Li₆Be²¹⁺ as a centred hexagon: a lower bound from the local energy of a combination of Slater functions

An electron moves around these fixed nuclei, with positions (x, y, z) in bohr:
  1: charge 4 at (0, 0, 0)
  2: charge 3 at (0.7, 0, 0)
  3: charge 3 at (0.35, 0.606, 0)
  4: charge 3 at (−0.35, 0.606, 0)
  5: charge 3 at (−0.7, 0, 0)
  6: charge 3 at (−0.35, −0.606, 0)
  7: charge 3 at (0.35, −0.606, 0)
E is the ground-state energy. In atomic units, without the constant repulsion between the nuclei, H = −∇²/2 + V, where V is the sum over the nuclei of −(charge)/(distance from the nucleus). Write Δ for ∇².
A variational calculation with many Gaussians gives E ≈ −33.87 (computed). The task is to prove a lower bound without a basis set.

Terms that are alike share a coefficient, and are written as sums:
  Σ is over all the nuclei
  Σ_A is over nucleus 1
  Σ_B is over nuclei 2, 3, 4, 5, 6 and 7
  Σ_K is over the pairs (1, 2), (1, 3), (1, 4), (1, 5), (1, 6) and (1, 7), 0.70 apart
  Σ_L is over the pairs (2, 3), (2, 7), (3, 4), (4, 5), (5, 6) and (6, 7), 0.70 apart
  Σ_T is over the triples (1, 2, 3), (1, 2, 7), (1, 3, 4), (1, 4, 5), (1, 5, 6) and (1, 6, 7)
Inside a sum, a, b and d are the electron's distances from the first, second and third nucleus. So |∇a| = 1 and Δa = 2/a, and c = ∇a·∇b is the cosine of the angle between the directions to the two nuclei. Also r² = x² + y² + z².

For a positive function P, which may have cusps but no kink across a surface, the local energy of φ = P is
  W = Hφ/φ = V − ΔP/(2P).
For any state ψ, integration by parts gives ⟨ψ|H − W|ψ⟩ = ∫|∇ψ − ψ∇φ/φ|²/2 ≥ 0, so E ≥ inf W (Barta's inequality). If P is a linear combination of fixed functions, W ≥ a given bound is one linear constraint on the coefficients for each point, so the best bound comes from linear programs, and needs no integrals. Only a few constraints are active. Adding a multiple of f to P changes W at the rate ((V − W)f − Δf/2)/P. The sum of these rates, weighted by the active constraints' Lagrange multipliers, is the rate at which the best bound starts to change, so it gives the coefficient's sign. The exception is an f that outgrows P far away, as a negative coefficient would then make P negative. Limits are for ε → 0⁺. Where W diverges, the constraint is that its leading coefficient is not negative, and the rates are those of that coefficient. The rates use the printed coefficients. Multipliers and optimized values are only computed. The multipliers add up to 1, apart from those where W diverges, and negligible ones are left out. “Proved” means that P > 0 and W ≥ the bound were verified for all configurations by interval arithmetic on boxes, with 1/r as a coordinate far away, and with each pole bounded through its coefficient. Proved bounds are rounded down, and the gaps and their percentages come from the bounds and E as printed.

Far away, W tends to −k²/2 if P falls off as exp(−kr), so the bound can only approach E if k ≤ √(−2E) ≈ 8.23. Start with equal orbitals on all the nuclei, P = Σ(exp(−7.5a)). At a nucleus, W has a pole with coefficient 7.5/P minus the charge. For one nucleus of each kind:
  nucleus 1: P ≈ 1.032, coefficient 3.267
  nucleus 2: P ≈ 1.016, coefficient 4.382
No pole is negative, and E ≥ −48.1 is proved, which leaves a gap of 14 to the computed E. W is lowest at (0.31, 0.18, 0), 0.36 from nucleus 1, which is constraint (1).

Each new term comes from a scan of simple ones, with exponents and constants sized from the variational calculation. Every candidate in turn is added, with all the coefficients roughly optimized, and is set aside if that fails or makes them very large. One of the rest is picked by how close its bound comes to the computed E, with a penalty for a long formula. The other candidates shown are sampled afterwards, favouring those that gain, but leaving out any that beat it or nearly tie. Pairs of the candidates shown are tried too, though some may be skipped. A pair is kept only if it looks clearly better than those tried that include the term picked and have no tiny coefficient. The search also tries dropping a term that it added earlier. These tries are reported only when they are adopted.

Round 1. About 60 candidates are tried for a term βf, including these:
  f = Σ_K(exp(−3.75a − 7.5b)), Δf = Σ_K((−7.5/a − 15/b + 14.0625(5 + 4c)) exp(−3.75a − 7.5b)).
  f = Σ_K(ab exp(−5a − 5b)), Δf = Σ_K((2a/b + 2b/a − 10a(2 + c) − 10b(2 + c) + 2c + 50ab(1 + c)) exp(−5a − 5b)).
  f = Σ_B(exp(−10a)), Δf = Σ_B((100 − 20/a) exp(−10a)).
  f = Σ_T((a + b + d) exp(−2.5a − 2.5b − 2.5d)). It outgrows P far away, so β ≥ 0.
  f = Σ_L(b exp(−7.5a) + a exp(−7.5b)), Δf = Σ_L((2/b − 15b/a + 56.25b − 15c) exp(−7.5a) + (2/a − 15a/b + 56.25a − 15c) exp(−7.5b)). It outgrows P far away, so β ≥ 0.
  f = r² exp(−7.5√(0.1 + r²)), Δf = (6 + 56.25r⁴/(0.1 + r²) + 7.5r⁴/((0.1 + r²)√(0.1 + r²)) − 52.5r²/√(0.1 + r²)) exp(−7.5√(0.1 + r²)). It outgrows P far away, so β ≥ 0.
  f = Σ_L(ab exp(−5a − 5b)), Δf = Σ_L((2a/b + 2b/a − 10a(2 + c) − 10b(2 + c) + 2c + 50ab(1 + c)) exp(−5a − 5b)).
With all the coefficients optimized again:
  f | rate at (1) | best β | bound
  Σ_K(exp(−3.75a − 7.5b)) | 2.3 | 1.3 | −46.5
  Σ_K(ab exp(−5a − 5b)) | 1.2 | 10 | −40.5
  Σ_B(exp(−10a)) | −3.2 | −0.64 | −45.9
  Σ_T((a + b + d) exp(−2.5a − 2.5b − 2.5d)) | 15 | 2.7 | −38.5
  Σ_L(b exp(−7.5a) + a exp(−7.5b)) | −2.4 | no gain (meaning under about 1% of what is left to gain)
  r² exp(−7.5√(0.1 + r²)) | 0.48 | 15 | −44.1
  Σ_L(ab exp(−5a − 5b)) | 0.45 | 26 | −44.0
Keep Σ_T((a + b + d) exp(−2.5a − 2.5b − 2.5d)), so that P = Σ(exp(−7.5a)) + β Σ_T((a + b + d) exp(−2.5a − 2.5b − 2.5d)).
With β = 3, E ≥ −38.6 is proved, which leaves a gap of 4.7.
At the optimum, the active constraint is:
  (1) (0.01, 0.173, 0.001), 0.17 from nucleus 1: multiplier 1

Round 2. About 60 candidates are tried for a term γf, including these:
  f = Σ_B(a exp(−7.5a)), Δf = Σ_B((2/a − 30 + 56.25a) exp(−7.5a)).
  f = Σ_A(exp(−10a)), Δf = Σ_A((100 − 20/a) exp(−10a)).
  f = Σ_L(exp(−1.5a − 6b) + exp(−6a − 1.5b)), Δf = Σ_L((−3/a − 12/b + 38.25 + 18c) exp(−1.5a − 6b) + (−12/a − 3/b + 38.25 + 18c) exp(−6a − 1.5b)).
  f = exp(−7.5√(0.1 + r²)), Δf = (56.25r²/(0.1 + r²) + 7.5r²/((0.1 + r²)√(0.1 + r²)) − 22.5/√(0.1 + r²)) exp(−7.5√(0.1 + r²)).
  f = Σ_B(exp(−7.5a)), Δf = Σ_B((56.25 − 15/a) exp(−7.5a)).
  f = Σ_B(a² exp(−10a)), Δf = Σ_B((6 − 60a + 100a²) exp(−10a)).
  f = Σ_B(exp(−7.5a)/(1 + a)), Δf = Σ_B((−15/(a(1 + a)) + 56.25/(1 + a) − 2/(a(1 + a)²) + 15/(1 + a)² + 2/(1 + a)³) exp(−7.5a)).
With all the coefficients optimized again:
  f | rate at (1) | best γ | bound
  Σ_B(a exp(−7.5a)) | −0.51 | −1.2 | −37.8
  Σ_A(exp(−10a)) | −0.60 | −0.39 | −38.1
  Σ_L(exp(−1.5a − 6b) + exp(−6a − 1.5b)) | −1.9 | −0.82 | −37.1
  exp(−7.5√(0.1 + r²)) | 0.87 | 3.4 | −36.3
  Σ_B(exp(−7.5a)) | −1.3 | −0.94 | −37.3
  Σ_B(a² exp(−10a)) | −0.075 | −7.8 | −37.8
  Σ_B(exp(−7.5a)/(1 + a)) | −0.92 | −0.76 | −37.8
Keep exp(−7.5√(0.1 + r²)), so that P = Σ(exp(−7.5a)) + β Σ_T((a + b + d) exp(−2.5a − 2.5b − 2.5d)) + γ exp(−7.5√(0.1 + r²)).
With γ = 3.4 and β = 2.7, E ≥ −36.4 is proved, which leaves a gap of 2.5.
At the optimum, the active constraints are:
  (1) (0.17, 0.29, 0), 0.34 from nucleus 1: multiplier 0.72
  (2) (0.03, 0.08, 0), 0.085 from nucleus 1: multiplier 0.28

Round 3. About 60 candidates are tried for a term δf, including these:
  f = Σ_L((a − b)² exp(−3.75a − 3.75b)), Δf = Σ_L((4(a − b)/a − 7.5(a − b)²/a − 4(a − b)/b − 7.5(a − b)²/b + 4(1 − c) + 28.125(1 + c)(a − b)²) exp(−3.75a − 3.75b)).
  f = r² exp(−7.5√(0.1 + r²)). It outgrows P far away, so δ ≥ 0.
  f = Σ_A(a exp(−20a)), Δf = Σ_A((2/a − 80 + 400a) exp(−20a)).
  f = Σ_K(ab exp(−5a − 5b)).
  f = Σ_L(exp(−1.5a − 6b) + exp(−6a − 1.5b)).
  f = Σ_K(b² exp(−7.5a)), Δf = Σ_K((6 − 15b²/a + 56.25b² − 30bc) exp(−7.5a)). It outgrows P far away, so δ ≥ 0.
With all the coefficients optimized again:
  f | rates at (1), (2) | weighted sum | best δ | bound
  Σ_L((a − b)² exp(−3.75a − 3.75b)) | −0.13, −0.028 | −0.10 | −6.1 | −35.65
  r² exp(−7.5√(0.1 + r²)) | 0.041, −0.16 | −0.015 | no gain
  Σ_A(a exp(−20a)) | −0.055, 1.0 | 0.24 | 0.47 | −36.20
  Σ_K(ab exp(−5a − 5b)) | 0.12, −0.35 | −0.012 | −6.9 | −36.24
  Σ_L(exp(−1.5a − 6b) + exp(−6a − 1.5b)) | −1.4, −2.3 | −1.7 | −0.34 | −35.76
  Σ_K(b² exp(−7.5a)) | −2.4, 22 | 4.4 | 2.8 | −34.77
Keep Σ_K(b² exp(−7.5a)), so that P = Σ(exp(−7.5a)) + β Σ_T((a + b + d) exp(−2.5a − 2.5b − 2.5d)) + γ exp(−7.5√(0.1 + r²)) + δ Σ_K(b² exp(−7.5a)).
With δ = 2.8, γ = 32 and β = 19, E ≥ −34.8 is proved, which leaves a gap of 0.93.
At the optimum, the active constraints are:
  (1) (0.17, 0.29, 0), 0.34 from nucleus 1: multiplier 0.65
  (2) (0, 0.11, 0), 0.11 from nucleus 1: multiplier 0.25
  (3) (0.28, 0.49, 0), 0.14 from nucleus 3: multiplier 0.1

Round 4. So far k = 7.5. Try other values in P = Σ(exp(−ka)) + β Σ_T((a + b + d) exp(−ka/3 − kb/3 − kd/3)) + γ exp(−k√(0.1 + r²)) + δ Σ_K(b² exp(−ka)), with k/3 rounded up to two digits, optimizing the coefficients for each:
  k = 5.9: −36.33
  k = 6.5: −35.77
  k = 7.1: −35.09
  k = 7.5: −34.77
  k = 7.7: −35.06
  k = 8.2: set aside (meaning that the optimization failed, or made a coefficient far larger)
So k stays at 7.5.

Round 5. About 55 candidates are tried for a term ηf, including these:
  f = Σ_A(exp(−7.5a)/(0.3 + a)), Δf = Σ_A((−15/(a(0.3 + a)) + 56.25/(0.3 + a) − 2/(a(0.3 + a)²) + 15/(0.3 + a)² + 2/(0.3 + a)³) exp(−7.5a)).
  f = Σ_K(exp(−3.75a − 7.5b)).
  f = Σ_K(exp(−3.75a − 3.75b)/(a + b)), Δf = Σ_K((−7.5/(a(a + b)) − 7.5/(b(a + b)) + 28.125(1 + c)/(a + b) − 2/(a(a + b)²) − 2/(b(a + b)²) + 15(1 + c)/(a + b)² + 4(1 + c)/(a + b)³) exp(−3.75a − 3.75b)).
  f = Σ_L(b exp(−7.5a) + a exp(−7.5b)).
With all the coefficients optimized again:
  f | rates at (1), (2), (3) | weighted sum | best η | bound
  Σ_A(exp(−7.5a)/(0.3 + a)) | −0.52, 1.0, −0.19 | −0.11 | −0.86 | −34.73
  Σ_K(exp(−3.75a − 7.5b)) | 0.051, −0.019, 0.61 | 0.089 | 8.9 | −34.58
  Σ_K(exp(−3.75a − 3.75b)/(a + b)) | 0.36, 0.17, 1.1 | 0.39 | 1.0 | −34.52
  Σ_L(b exp(−7.5a) + a exp(−7.5b)) | −0.37, −0.19, 1.2 | −0.17 | −0.37 | −34.71
Keep Σ_K(exp(−3.75a − 3.75b)/(a + b)), so that P = Σ(exp(−7.5a)) + β Σ_T((a + b + d) exp(−2.5a − 2.5b − 2.5d)) + γ exp(−7.5√(0.1 + r²)) + δ Σ_K(b² exp(−7.5a)) + η Σ_K(exp(−3.75a − 3.75b)/(a + b)).
With η = 1, δ = 3.4, γ = 43 and β = 22, E ≥ −34.54 is proved, which leaves a gap of 0.67.

In all, P = Σ(exp(−7.5a)) + 22 Σ_T((a + b + d) exp(−2.5a − 2.5b − 2.5d)) + 43 exp(−7.5√(0.1 + r²)) + 3.4 Σ_K(b² exp(−7.5a)) + Σ_K(exp(−3.75a − 3.75b)/(a + b))
gives E ≥ −34.54. The gap is 2.0% of the binding energy, −E.